An off-centre donor in a flat parabolic wire and a perpendicular magnetic field

The confinement has ω_x = 0.5, and B = 1 lies along z. In effective atomic units and without spin, H = ½(p + A)² + 0.125(x − 1)² − 1/r, with A = (0, x). Enclose E, the second level, in the 2D continuum.

Bounds, including intermediate ones, are rounded outwards (lower ones down, upper ones up), and each ε up to which W ≥ 0 is proved is rounded down. Gaps and percentages come from the printed numbers.

Expanded, H = H₀ − 1/r with H₀ = ½p² + 0.625x² − 0.25x + x p_y + 0.125. Its normal modes have Ω⁴ − 1.25Ω² = 0, or Ω = 0 and 1.118. So its spectrum starts at E₀ ≈ 0.5590.

Giving 0.075p² to the attraction puts its level n = 3/2 at −(2/9)/0.15. Then H₀ − 0.075p² has Ω⁴ − 1.0625Ω² = 0, or Ω = 0 and 1.03078; and a classical minimum of −0.3, so it's at least 0.2153. Together, E ≥ −1.2662.

To prove E ≥ ε, show that H − ε has at most one negative eigenvalue. For a share t of the kinetic energy, write H − ε = [t(p² + λ²)/2 − 1/r] + W. The bracket is diagonal in the Sturmians, which are Coulomb functions with the common exponent λ and ⟨1/r⟩ = 1. Its entries are tλn − 1, with n = radial nodes + |m| + ½, so only the first few are negative. If W ≥ 0, then W ≥ WP(PWP)⁻¹PW for any projector P (Aronszajn), and with P on a few Sturmians that leaves a finite matrix.

Now P takes all Sturmians with n ≤ N. The upper bound is Rayleigh–Ritz's in the same shells, with its own λ, and both are checked in interval arithmetic.
N | functions | λ | t | lower | upper | gap/binding | seconds, given λ
3/2 | 4 | 3.5 | 0.133 | −0.55 | 0.32 | 1.5 | 0.02
5/2 | 9 | 3 | 0.13 | −0.25 | 0.19 | 0.74 | 0.02
9/2 | 25 | 3 | 0.11 | −0.095 | 0.022 | 0.20 | 0.02
13/2 | 49 | 3 | 0.105 | −0.058 | −0.021 | 0.062 | 0.03
19/2 | 100 | 3 | 0.103 | −0.0414 | −0.0343 | 0.012 | 0.08
27/2 | 196 | 3 | 0.1 | −0.03663 | −0.035912 | 0.0012 | 0.1
39/2 | 400 | 4 | 0.065 | −0.036004 | −0.0359917 | 2.1e-5 | 0.4
51/2 | 676 | 4 | 0.065 | −0.03599273 | −0.03599257 | 2.7e-7 | 1
With E₀ ≈ 0.559016994, the binding energy obeys 0.59500956 ≤ E₀ − E ≤ 0.59500973, and relative gaps use its lower end. The earlier lower bound falls short of the best upper one by 207% (shared kinetic energy).

Keeping only the lowest angular momenta, at N = 27/2 and the same λ, with t searched afresh:
max abs(m) | its weight in ψ at N = 51/2 (uncertified) | lower | upper
0 | 0.0252 | none found | 1.231
1 | 0.7160 | −0.29 | 0.15
2 | 0.1378 | −0.17 | 0.10
3 | 0.0925 | −0.079 | −0.001
4 | 0.0177 | −0.075 | −0.015

At N = 27/2 and λ = 3, a small t leaves more Sturmians with tλn < 1, and a large t makes W ≥ 0 fail sooner:
t | 1/(tλ) | W ≥ 0 is proved up to ε = | lower
0.01 | 33.3 | 0.5059 | none found
0.03 | 11.1 | 0.3979 | −0.048
0.06 | 5.56 | 0.2291 | −0.0377
0.1 | 3.33 | −0.0197 | −0.03663
0.14 | 2.38 | −0.3450 | −0.346

The best Ritz function's moments (uncertified) are ⟨1/r⟩ ≈ 0.784, ⟨x²⟩ ≈ 1.35, ⟨y²⟩ ≈ 1.65, ⟨x⟩ ≈ 0.721 and ⟨L_z⟩ ≈ −1.02.

Other levels, bounded the same way:
sector | level | lower | upper | level − E ≥ | ≤
all states | 1 | −1.81311 | −1.81309 | −1.77712 | −1.77709

Varying the offset, which leaves E₀ the same:
offset | binding at least | at most
0.1 | 0.62913 | 0.62914
0.6 | 0.61716 | 0.61718
1 | 0.59500 | 0.59501
1.3 | 0.57084 | 0.57087